Tangent bounds for a 2D quantum dot with 10 electrons (9 up, 1 down) at coupling 8

In the 2D continuum and in oscillator units, 10 electrons (9 up, 1 down) have H = Σ (pᵢ² + rᵢ²)/2 + Σ 8/rᵢⱼ, with 45 pairs. Bound the lowest energy E.

Final and intermediate bounds are rounded outwards (lower ones down, upper ones up), with their coefficients rounded in the safe direction. Gaps come from the printed bounds.

1. No repulsion. The shells hold 1, 2, 3, 3 up and 1 down, with 17 quanta in all, so E ≥ 17 + 10 = 27.

2. One tangent. 1/r is convex in r², so 1/r ≥ 3/(2d) − r²/(2d³) for any d > 0, which leaves a solvable oscillator. The sum of rᵢⱼ² is the particle number times the sum of squared distances from the centre of mass, so only the relative modes soften, to a frequency Ω. Here Ω² = 1 − 80/d³ and the constant is 540/d. Filling shells, the relative modes give at least 26Ω. At and near the optimized d:
d = 4.44: Ω = √(1 − 80/4.44³) ≥ 0.2932 and E ≥ 1 + 26·0.2932 + 540/4.44 ≥ 130.24
d = 5.5: Ω = √(1 − 80/5.5³) ≥ 0.7205 and E ≥ 1 + 26·0.7205 + 540/5.5 ≥ 117.91

3. A tangent for each kind of pair. Take d = 4.33 for the nine ↑↓ pairs and 4.47 for the 36 ↑↑ pairs.
The ↑ and ↓ clouds oscillate against each other at √(1 − 80/4.33³) ≥ 0.1207.
Within ↑ there are at least 25 quanta with zero-point motion, at √(1 − 72/4.47³ − 8/4.33³) ≥ 0.3087.
E ≥ 1 + 0.1207 + 25·0.3087 + 108/4.33 + 432/4.47 ≥ 130.42.

4. A determinant. Fill the unit oscillator's orbitals, labelled by right and left circular quanta: (0,0) (1,0) (0,1) (2,0) (1,1) (0,2) (3,0) (2,1) (0,3) for spin up; (0,0) for spin down. The pair distribution follows from the form factors ⟨a|e^(ik·r)|b⟩, quoted without e^(−x/2), where x = k²/2. Each mode contributes the Laguerre polynomial Lₙ(y) on the diagonal, and the squared modulus (m!/n!)y^(n−m)[Lₘ^(n−m)(y)]² between m < n quanta, with y = x/2.
The diagonal form factors sum to 10 − 17x/2 + 15x²/8 − 5x³/48, whose square is 100 − 170x + 439x²/4 − 815x³/24 + 1015x⁴/192 − 25x⁵/64 + 25x⁶/2304.
Exchange removes the sum of all squared moduli, 9 + 27x²/4 − 2x³ + 151x⁴/192 − 19x⁵/192 + 25x⁶/2304 (spin up) and 1 (spin down).
Halving the rest, Σ⟨e^(ik·rᵢⱼ)⟩ = (45 − 85x + 103x²/2 − 767x³/48 + 9x⁴/4 − 7x⁵/48)e^(−x). By Fourier transformation, xʲe^(−x) adds to ⟨rˢ⟩ the Gaussian's value times (−s/2)(1 − s/2)…(j − 1 − s/2).
In Σ⟨1/rᵢⱼ⟩ the powers of x count as 1, 1/2, 3/4, 15/8, … times √(π/2), which gives (45 − 85/2 + 309/8 − 3835/128 + 945/64 − 2205/512)·√(π/2) ≤ 27.101.
No particle can lose a quantum, so the centre of mass is in its ground state, and the relative motion has the oscillator energy 17 + 9 = 26, half of it kinetic.

5. The upper bound. Stretching only the relative coordinates by t gives ⟨H⟩ ≤ 1 + 13/t² + 13t² + 216.81/t. At t = 2.07, E ≤ 164.48.

Result: 130.42 ≤ E ≤ 164.48. Relative to the trial energy's rise above step 1, 137.48, the gaps are 24.9% (one tangent) and 24.8% (tangents by spin). The trial state's pairs have an rms distance of 2.07·√(10·26/45) ≈ 4.98 and a mean 1/r of 0.291, where step 2's tangent at d = 4.44 credits them with 0.196.

The single tangent and the same determinant at other couplings, with gaps relative to the upper bound's rise above 27:
Coupling 1.6: 53.595 ≤ 1 + 26·√(1 − 16/3³) + 108/3 ≤ E ≤ 1 + 13(1.34² + 1/1.34²) + 43.3616/1.34 ≤ 63.943, a gap of 28.0%
Coupling 4.8: 95.52 ≤ 1 + 26·√(1 − 48/3.84³) + 324/3.84 ≤ E ≤ 1 + 13(1.77² + 1/1.77²) + 130.0848/1.77 ≤ 119.38, a gap of 25.8%
Coupling 12: 168.2 ≤ 1 + 26·√(1 − 120/5³) + 810/5 ≤ E ≤ 1 + 13(2.35² + 1/2.35²) + 325.212/2.35 ≤ 213.54, a gap of 24.3%
Coupling 20: 234.0 ≤ 1 + 26·√(1 − 200/5.9³) + 1350/5.9 ≤ E ≤ 1 + 13(2.8² + 1/2.8²) + 542.02/2.8 ≤ 298.2, a gap of 23.7%
Coupling 40: 368.8 ≤ 1 + 26·√(1 − 400/7.4³) + 2700/7.4 ≤ E ≤ 1 + 13(3.5² + 1/3.5²) + 1084.04/3.5 ≤ 471.1, a gap of 23.0%

Second case. 10 electrons (9 up, 1 down) have H = Σ (pᵢ² + rᵢ²)/2 + Σ 1/rᵢⱼ, with 45 pairs.

1. No repulsion. As in the last case.

2. One tangent. Here Ω² = 1 − 10/d³ and the constant is 67.5/d. Filling shells, the relative modes give at least 26Ω. At and near the optimized d:
d = 2.5: Ω = √(1 − 10/2.5³) = 0.6 and E ≥ 1 + 26·0.6 + 67.5/2.5 = 43.6
d = 2.8: Ω = √(1 − 10/2.8³) ≥ 0.7378 and E ≥ 1 + 26·0.7378 + 67.5/2.8 ≥ 44.28
d = 3.5: Ω = √(1 − 10/3.5³) ≥ 0.8756 and E ≥ 1 + 26·0.8756 + 67.5/3.5 ≥ 43.05

3. A tangent for each kind of pair. Take d = 2.4 for the nine ↑↓ pairs and 2.9 for the 36 ↑↑ pairs.
The ↑ and ↓ clouds oscillate against each other at √(1 − 10/2.4³) ≥ 0.5259.
Within ↑ there are at least 25 quanta with zero-point motion, at √(1 − 9/2.9³ − 1/2.4³) ≥ 0.7474.
E ≥ 1 + 0.5259 + 25·0.7474 + 13.5/2.4 + 54/2.9 ≥ 44.45.

4. A determinant. As in the last case.

5. The upper bound. Stretching only the relative coordinates by t gives ⟨H⟩ ≤ 1 + 13/t² + 13t² + 27.101/t. At t = 1.23, E ≤ 51.30.

Result: 44.45 ≤ E ≤ 51.30. Relative to the trial energy's rise above step 1, 24.3, the gaps are 28.9% (one tangent) and 28.2% (tangents by spin). The trial state's pairs have an rms distance of 1.23·√(10·26/45) ≈ 2.96 and a mean 1/r of 0.490, where step 2's tangent at d = 2.8 credits them with 0.336.

The single tangent and the same determinant at other couplings, with gaps relative to the upper bound's rise above 27:
Coupling 0.2: 30.679 ≤ 1 + 26·√(1 − 2/2.5³) + 13.5/2.5 ≤ E ≤ 1 + 13(1.05² + 1/1.05²) + 5.4202/1.05 ≤ 32.286, a gap of 30.4%
Coupling 0.6: 37.685 ≤ 1 + 26·√(1 − 6/2.65³) + 40.5/2.65 ≤ E ≤ 1 + 13(1.14² + 1/1.14²) + 16.2606/1.14 ≤ 42.162, a gap of 29.5%
Coupling 1.5: 52.083 ≤ 1 + 26·√(1 − 15/3³) + 101.25/3 ≤ E ≤ 1 + 13(1.32² + 1/1.32²) + 40.6515/1.32 ≤ 61.909, a gap of 28.1%
Coupling 2.5: 66.47 ≤ 1 + 26·√(1 − 25/3.3³) + 168.75/3.3 ≤ E ≤ 1 + 13(1.5² + 1/1.5²) + 67.7525/1.5 ≤ 81.20, a gap of 27.2%
Coupling 5: 97.84 ≤ 1 + 26·√(1 − 50/3.9³) + 337.5/3.9 ≤ E ≤ 1 + 13(1.8² + 1/1.8²) + 135.505/1.8 ≤ 122.42, a gap of 25.8%